Proving the ground-state spin of a linear bridge between formally t₂g⁴ and t₂g⁵ ions as the crystal field varies

The cluster has eight orbitals and 13 electrons, with model parameters in eV:
- ions A and B: orbitals xz, yz and xy at ε = −8.5, with yz raised by 1; U = 3, J = 0.5
- ligand L: orbitals x and y at ε = 0; no interaction
Each atom has Σ εᵢnᵢ + U Σ nᵢ↑nᵢ↓, plus Kanamori's (U − 5J/2)nᵢnⱼ − 2J Sᵢ·Sⱼ + J(c†ᵢ↑c†ᵢ↓cⱼ↓cⱼ↑ + h.c.) for each pair of its orbitals. The hopping −t Σσ (c†ᵢσ cⱼσ + h.c.) has t = 0.4 for A(xz)–L(x), A(yz)–L(y), B(xz)–L(x) and B(yz)–L(y).

Let H(λ) be this Hamiltonian with λ eV added to the levels of A(xy) and B(xy). E(S) is the finite model's lowest energy with 13 electrons and total spin S. Which spin is lowest at each point of 1.5 ≤ λ ≤ 4?

Lower bounds are rounded down, intervals where the spin is proved are rounded inwards, and those that contain a crossing outwards. Percentages come from the printed intervals.

Values on a grid prove nothing in between, but each E is a minimum of functions linear in λ, and so is concave. It therefore lies above the chord through any two lower bounds, between their points, and below the straight line ⟨H(λ)⟩ of any one trial state, whose slope is that state's occupation of the raised orbitals. The lower bounds below come from verified Cholesky factorizations (the numbers of multiplets are 168 for S = 1/2 and 56 for S = 3/2; 0.1 s in all), and the lines from the lowest state at each point, rounded upwards.

λ | E(1/2) ≥ | line above E(1/2) | E(3/2) ≥ | line above E(3/2)
1.5 | −39.2099 | −42.2098 + 2.0001λ | −39.2550 | −42.2549 + 2.0001λ
2 | −38.2099 | −42.2098 + 2.0001λ | −38.2550 | −42.2549 + 2.0001λ
2.5 | −37.2099 | −42.2098 + 2.0001λ | −37.2550 | −42.2549 + 2.0001λ
2.6 | −37.0129 | −39.757 + 1.0555λ | −37.0550 | −42.2549 + 2.0001λ
4 | −35.5680 | −39.6435 + 1.019λ | −34.2550 | −42.2549 + 2.0001λ

Between λ = 2.6 and 4, the chord under E(1/2) minus the line −42.2549 + 2.0001λ above E(3/2) goes from 0.04174 to −1.3135, which gives S = 3/2 from 2.6 up to 2.643. Between λ = 4 and 2.6, the chord under E(3/2) minus the line −39.6435 + 1.019λ above E(1/2) goes from 1.3125 to −0.0609, which gives S = 1/2 from 4 down to 2.663. The points were chosen one at a time, each near the middle of a long stretch that was still open. Using every interval's chords and the lines from its two ends, they decide this much:

point added | proved | share of the range left open
1.5 and 4 | S = 3/2 on (1.5, 1.58); S = 1/2 on (2.67, 4) | 44%
2 | S = 3/2 on (1.5, 2.06); S = 1/2 on (2.67, 4) | 24%
2.5 | S = 3/2 on (1.5, 2.54); S = 1/2 on (2.67, 4) | 5.2%
2.6 | S = 3/2 on (1.5, 2.643); S = 1/2 on (2.645, 4) | 0.080%

The quartet and the doublet cross somewhere in 2.643 ≤ λ ≤ 2.645. At λ = 2.6 their lines' slopes are 2.0001 and 1.0555, so raising λ favours the doublet.